Casimir bounds for V₈ as an 8-site fragment of the face-centred cubic lattice

All 8 sites are V⁴⁺ (s = 1/2). H = Σ J Sᵢ·Sⱼ over 15 bonds (model values, cm⁻¹):
J = 60 on 1–2, 1–4, 1–5, 2–6, 3–6, 4–8, 5–6, 5–8, 6–8, 7–8
J = 40 on 2–3, 2–4, 2–5, 4–5, 4–7
Bound E₀, the lowest of its 256 energies, by splitting H into solvable pieces.

Bounds are rounded outwards (lower ones down, upper ones up). Gaps, the slack and its shares come from the printed numbers.

If H is a sum of pieces, E₀ is at least the sum of their lowest eigenvalues. S(A) sums the spins on the sites A, so S(A)² = Σ s(s+1) + 2Σ Sᵢ·Sⱼ. Two such spins of sizes a and b, coupled to c (written a ⊗ b → c), have S(A)·S(B) = [c(c+1) − a(a+1) − b(b+1)]/2. Images are under (2 4)(3 7)(6 8).

Minimizing each bond, E₀ ≥ −10×60×(1/2)×(1/2 + 1) − 5×40×(1/2)×(1/2 + 1) = −600. That would need S₂·S(1,3,4,5,6) = −5×0.75 = −3.75, below its minimum −1.75.

A star is a site with some of its neighbours. A linear program shares the couplings among stars:
  20 S₂·S(1,3,4,5,6) ≥ −20×(1/2)×(5/2 + 1) = −35; likewise S₄·S(1,2,5,7,8)
  20 S₅·S(1,2,4,6,8) ≥ −20×(1/2)×(5/2 + 1) = −35
  30 S₆·S(2,3,5,8) ≥ −30×(1/2)×(2 + 1) = −45; likewise S₈·S(4,5,6,7)
  40 S₁·S(2,4,5) ≥ −40×(1/2)×(3/2 + 1) = −50
  10 S₆·S(2,3,5) ≥ −10×(1/2)×(3/2 + 1) = −12.5; likewise S₈·S(4,5,7)
  20 S₃·S(2,6) ≥ −20×(1/2)×(1 + 1) = −20; likewise S₇·S(4,8)
Pairs in several pieces get their full J: 40 + 20 = 60 on 1–2, 1–5; 2×20 = 40 on 2–3, 2–4, 2–5; 30 + 20 + 10 = 60 on 2–6, 3–6, 5–6; 2×30 = 60 on 6–8 (and pairs equivalent by symmetry). So E₀ ≥ −2×35 − 35 − 2×45 − 50 − 2×12.5 − 2×20 = −310. No weights do better: ⟨Sᵢ·Sⱼ⟩ = −0.25 on 1–2, 1–4, 2–4, 2–5, 4–5, 5–6, 5–8, 6–8; −0.75 on 1–5; −0.5 on 2–3, 2–6, 3–6, 4–7, 4–8, 7–8 obeys all such inequalities at this energy. But it makes S(2,3,6)² = 2.25 + 2×(−3×0.5) = −0.75, below its minimum 0.75.

Adding triangles and tetrahedra:
  10 S(1,2,4,5)² ≥ 0
  10 S(1,2,4)² ≥ 10×(1/2)×(3/2) = 7.5
  10 S(1,2,5)² ≥ 10×(1/2)×(3/2) = 7.5; likewise S(1,4,5)²
  20 S(2,3,6)² ≥ 20×(1/2)×(3/2) = 15; likewise S(4,7,8)²
  30 S(5,6,8)² ≥ 30×(1/2)×(3/2) = 22.5
  20 S₆·S(2,3) ≥ −20×(1/2)×(1 + 1) = −20; likewise S₈·S(4,7)
Pairs in several pieces get their full J: 3×20 = 60 on 1–2, 1–5; 2×20 = 40 on 2–4, 2–5; 40 + 20 = 60 on 2–6, 3–6 (and pairs equivalent by symmetry). Subtract the squares' s(s+1) terms, 340×0.75 = 255. So E₀ ≥ 7.5 + 2×7.5 + 2×15 + 22.5 − 2×20 − 255 = −220. Bicliques such as S(2,5)·S(1,4,6) gain nothing.

S(A)², S(B)² and S(A)·S(B) commute, so mixed pieces are solvable too, bonded or not:
  (70/3) S₅·S(1,2,4,6,8) + (7/3) S(1,2,4,6,8)² is least at 1/2 ⊗ 5/2 → 2: (70/3)×(−7/4) + (7/3)×(35/4) = −245/12
  (80/3) S₆·S(2,3,5,8) + (10/3) S(2,3,5,8)² is least at 1/2 ⊗ 2 → 3/2: (80/3)×(−3/2) + (10/3)×6 = −20 [2 images]
  −(14/3) S(6,8)·S(1,2,4) + S(6,8)² + (38/3) S(1,2,4)² is least at 1 ⊗ 1/2 → 3/2: −(14/3)×(1/2) + 2 + (38/3)×(3/4) = 55/6
  30 S₁·S(2,4,5) + 5 S(2,4,5)² is least at 1/2 ⊗ 3/2 → 1: 30×(−5/4) + 5×(15/4) = −75/4
  (50/3) S(2,3,6)² ≥ (50/3)×(1/2)×(3/2) = 25/2; likewise S(4,7,8)²
  −(20/3) S₃·S(5,8) + (5/3) S(5,8)² is least at 1/2 ⊗ 1 → 3/2: −(20/3)×(1/2) + (5/3)×2 = 0 [2 images]
  (20/3) S₁·S₅ ≥ −(20/3)×(1/2)×(1/2 + 1) = −5
  −(20/3) S₂·S₈ ≥ −(20/3)×(1/2)×(1/2) = −5/3; likewise S₄·S₆
Pairs in several pieces get their full J: 30 + 76/3 + 14/3 = 60 on 1–2; 30 + 70/3 + 20/3 = 60 on 1–5; 14/3 − 14/3 = 0 on 1–6; 100/3 + 20/3 = 40 on 2–3; 76/3 + 10 + 14/3 = 40 on 2–4; 70/3 + 10 + 20/3 = 40 on 2–5; 100/3 + 80/3 + 14/3 − 14/3 = 60 on 2–6; 20/3 + 14/3 − 14/3 − 20/3 = 0 on 2–8; 20/3 − 20/3 = 0 on 3–5, 3–8; 100/3 + 80/3 = 60 on 3–6; 80/3 + 70/3 + 20/3 + 10/3 = 60 on 5–6; 2×80/3 + 14/3 + 2 = 60 on 6–8 (and pairs equivalent by symmetry). Subtract the squares' s(s+1) terms, 200×(3/4) = 150. So E₀ ≥ −245/12 − 2×20 + 55/6 − 75/4 + 2×25/2 − 5 − 2×5/3 − 150 = −610/3.

Any state's mean energy bounds E₀ from above. A collinear state with 4, 5, 6, 7 down frustrates 1–2, 2–3, 4–5, 4–7, 5–6 and gives −8×15 − 2×10 + 3×10 + 2×15 = −80. In a coupled state Sᵢ acts as gᵢS(A) (projection theorem), with g = 1 at first. Joining A to B adds the energy K times the product S(A)·S(B), where K = Σ J gᵢgⱼ over the bonds between them:
  Align S(2,5) to 1: g = 1/2, inner bonds 40×0.25 = 10.
  Align S(3,8) to 1: g = 1/2.
  Align S(4,6) to 1: g = 1/2.
  S₁ with S(2,5), 1/2 ⊗ 1 → 1/2: product (0.75 − 0.75 − 2)/2 = −1, K = 2×60×(1/2) = 60, energy −60; g scales by (0.75 − 1)/0.75 = −1/3 and 4/3.
  S(1,2,5) with S(4,6), 1/2 ⊗ 1 → 1/2: product (0.75 − 0.75 − 2)/2 = −1, K = 60×(−1/3)×(1/2) + 2×40×(1/2)×(2/3) + 2×60×(1/2)×(2/3) = 170/3, energy −170/3; g scales by (0.75 − 1)/0.75 = −1/3 and 4/3.
  S(3,8) with S₇, 1 ⊗ 1/2 → 1/2: product (0.75 − 2 − 0.75)/2 = −1, K = 60×(1/2) = 30, energy −30; g scales by (2 − 1)/0.75 = 4/3 and −1/3.
  S(1,2,4,5,6) with S(3,7,8), 1/2 ⊗ 1/2 → 0: product (0 − 0.75 − 0.75)/2 = −0.75, K = 40×(−2/9)×(2/3) + 40×(−1/3)×(2/3) + 3×60×(2/3)×(2/3) + 60×(−2/9)×(2/3) = 1520/27, energy −380/9.
So E₀ ≤ 10 − 60 − 170/3 − 30 − 380/9 = −1610/9, with S = 0.

method | certified E₀ | relative gap to −185.39
15 bonds | ≥ −600.00 | 224%
+ 106 stars | ≥ −310.00 | 67%
+ 10 triangles and tetrahedra | ≥ −220.00 | 19%
+ 16 bicliques | ≥ −220.00 | 19%
12 pieces as above | ≥ −203.34 | 9.7%
best mixed pieces found (0.1 s) | ≥ −201.01 | 8.4%
SDP, ⟨O†O⟩ ≥ 0 for O linear in the spins (16 moments, <0.1 s) | ≥ −273.76 | 48%
SDP, O quadratic (127 moments, <0.1 s) | ≥ −189.78 | 2.4%
collinear | ≤ −80.00 | 57%
coupled | ≤ −178.88 | 3.5%
diagonalization (blocks ≤ 28, <0.1 s) | −185.40 to −185.39 | 0

Uncertified ⟨Sᵢ·Sⱼ⟩, averaged over images, in the ground state (coupled state in brackets): −0.025 (−0.167) on 1–2, −0.700 (−0.500) on 1–5, 0.125 (0.139) on 2–3, −0.647 (−0.333) on 2–4, 0.019 (−0.042) on 2–5, −0.243 (−0.333) on 2–6, −0.569 (−0.417) on 3–6, −0.118 (−0.111) on 5–6, −0.241 (−0.333) on 6–8. The last split's slack, −185.39 + 203.34 = 17.95, divides among its pieces by how far their means in that state (from unrounded correlations) exceed their minima:
piece | mean | minimum | share with images
(50/3) S(2,3,6)² | 14.63 | 12.5 | 24%
(70/3) S₅·S(1,2,4,6,8) + (7/3) S(1,2,4,6,8)² | −16.6 | −245/12 | 21%
(80/3) S₆·S(2,3,5,8) + (10/3) S(2,3,5,8)² | −18.37 | −20 | 18%
−(14/3) S(6,8)·S(1,2,4) + S(6,8)² + (38/3) S(1,2,4)² | 11.86 | 55/6 | 15%
30 S₁·S(2,4,5) + 5 S(2,4,5)² | −17.35 | −18.75 | 8%
−(20/3) S₂·S₈ | −0.99 | −5/3 | 8%
−(20/3) S₃·S(5,8) + (5/3) S(5,8)² | 0.41 | 0 | 5%
(20/3) S₁·S₅ | −4.67 | −5 | 2%
Rounding makes the shares total 101%.

Diagonalization finds S = 0 for the ground state. It puts other total spins, led by 1, above −175.02, so at least 10.37 cm⁻¹ higher.